Ground-state phase diagram of the lattice gas on the centred rectangular lattice

The infinite centred rectangular lattice consists of the integer points (x, y) with x + y even, with metric R² = x² + 2y². Each site has an occupation n = 0 or 1, and H = Σ V nᵢnⱼ + Σ W nᵢnⱼnₖ − Σ μ nᵢ, counting each pair once, with couplings labelled by symmetry class. W acts on every image of the triangle (0,0), (1,1), (0,2) (2 per site).

class | R² | example | pairs per site
1 | 3 | (0,0) to (1,1) | 2
3 | 8 | (0,0) to (0,2) | 1

Bound the ground-state energy per site, E₀, for all real V₁, V₃, W and μ.

With spatial averages θ = ⟨n⟩, P = ⟨nᵢnⱼ⟩ and T = ⟨nᵢnⱼnₖ⟩, the energy per site is E = −μθ + 2V₁P₁ + V₃P₃ + 2WT. An inequality that holds in every state of a small cluster can be averaged over all the cluster's symmetry images. That makes it a linear constraint on these moments in any configuration, periodic or not. Below, a, b, c, … are the values on a cluster's sites, in order, and brackets give the classes of their pairs.

On the triangle a (0,0), b (1,1), c (0,2) [ac in class 3; abc in T], L₁ = ⟨ac(1−b)⟩ = P₃ − T ≥ 0.
On the triangle a (0,0), b (1,1), c (0,2) [ab, bc in class 1; abc in T], ⟨ab(1−c) + bc(1−a)⟩ = 2P₁ − 2T, so L₂ = P₁ − T ≥ 0.
On the sites of L₂, L₃ = ⟨b(1−a)(1−c)⟩ = θ − 2P₁ + T ≥ 0.
On (0,0), (1,1), (0,2) [ab, bc in class 1; ac in 3; abc in T], ⟨a(1−b)(1−c) + c(1−a)(1−b)⟩ = 2θ − 2P₁ − 2P₃ + 2T, so L₄ = θ − P₁ − P₃ + T ≥ 0.
On the sites of L₄, L₅ = ⟨(1−a)(1−b)(1−c)⟩ = 1 − 3θ + 2P₁ + P₃ − T ≥ 0.

These, with the obvious T ≥ 0, enclose a polytope with 6 vertices. As E is linear, its least value at a vertex bounds E₀ from below.

vertex | k with Lₖ = 0 | θ | P₁ | P₃ | T | E
I | 1, 2, 3, 4, 5 | 1 | 1 | 1 | 1 | 2V₁ + V₃ + 2W − μ
II | 1, 2, 3, 4 | 0 | 0 | 0 | 0 | 0
III | 1, 3, 5 | 1/2 | 1/4 | 0 | 0 | (V₁ − μ)/2
IV | 2, 4, 5 | 1/2 | 0 | 1/2 | 0 | (V₃ − μ)/2
V | 3, 4, 5 | 2/3 | 1/3 | 1/3 | 0 | (2V₁ + V₃ − 2μ)/3
VI | 1, 2, 5 | 1/3 | 0 | 0 | 0 | −μ/3

Periodic structures realize these:
I: the full lattice.
II: the empty lattice.
III: particles only where x − y ≡ 0 mod 4 (2-site cell).
IV: particles only where x ≡ 0 mod 2 (2-site cell).
V: vacancies only where y ≡ 0 mod 3 (3-site cell).
VI: particles only where y ≡ 0 mod 3 (3-site cell).

As all 6 are realized, the bound is always exact. A realized vertex is a ground state wherever no adjacent vertex (in brackets) is lower, for example:
IV: 4V₁ + V₃ + 4W ≥ μ (I), μ ≥ V₃ (II), 4V₁ ≥ V₃ + μ (V), μ ≥ 3V₃ (VI).
V: 4V₁ + 2V₃ + 6W ≥ μ (I), 2μ ≥ 2V₁ + V₃ (II), μ ≥ V₁ + 2V₃ (III), V₃ + μ ≥ 4V₁ (IV).
VI: 6V₁ + 3V₃ + 6W ≥ 2μ (I), μ ≥ 0 (II), 3V₁ ≥ μ (III), 3V₃ ≥ μ (IV).

The last table starts from the box in which each moment has its own range, and admits the Lₖ by cluster size. It counts the region's vertices and those that a structure realizes. The searches whose results were kept took 0.03 s, with candidate clusters and inequalities already listed.

inequalities | vertices | realized | relative volume
none | 16 | 2 | 288
up to 3 sites | 6 | 6 | 1.00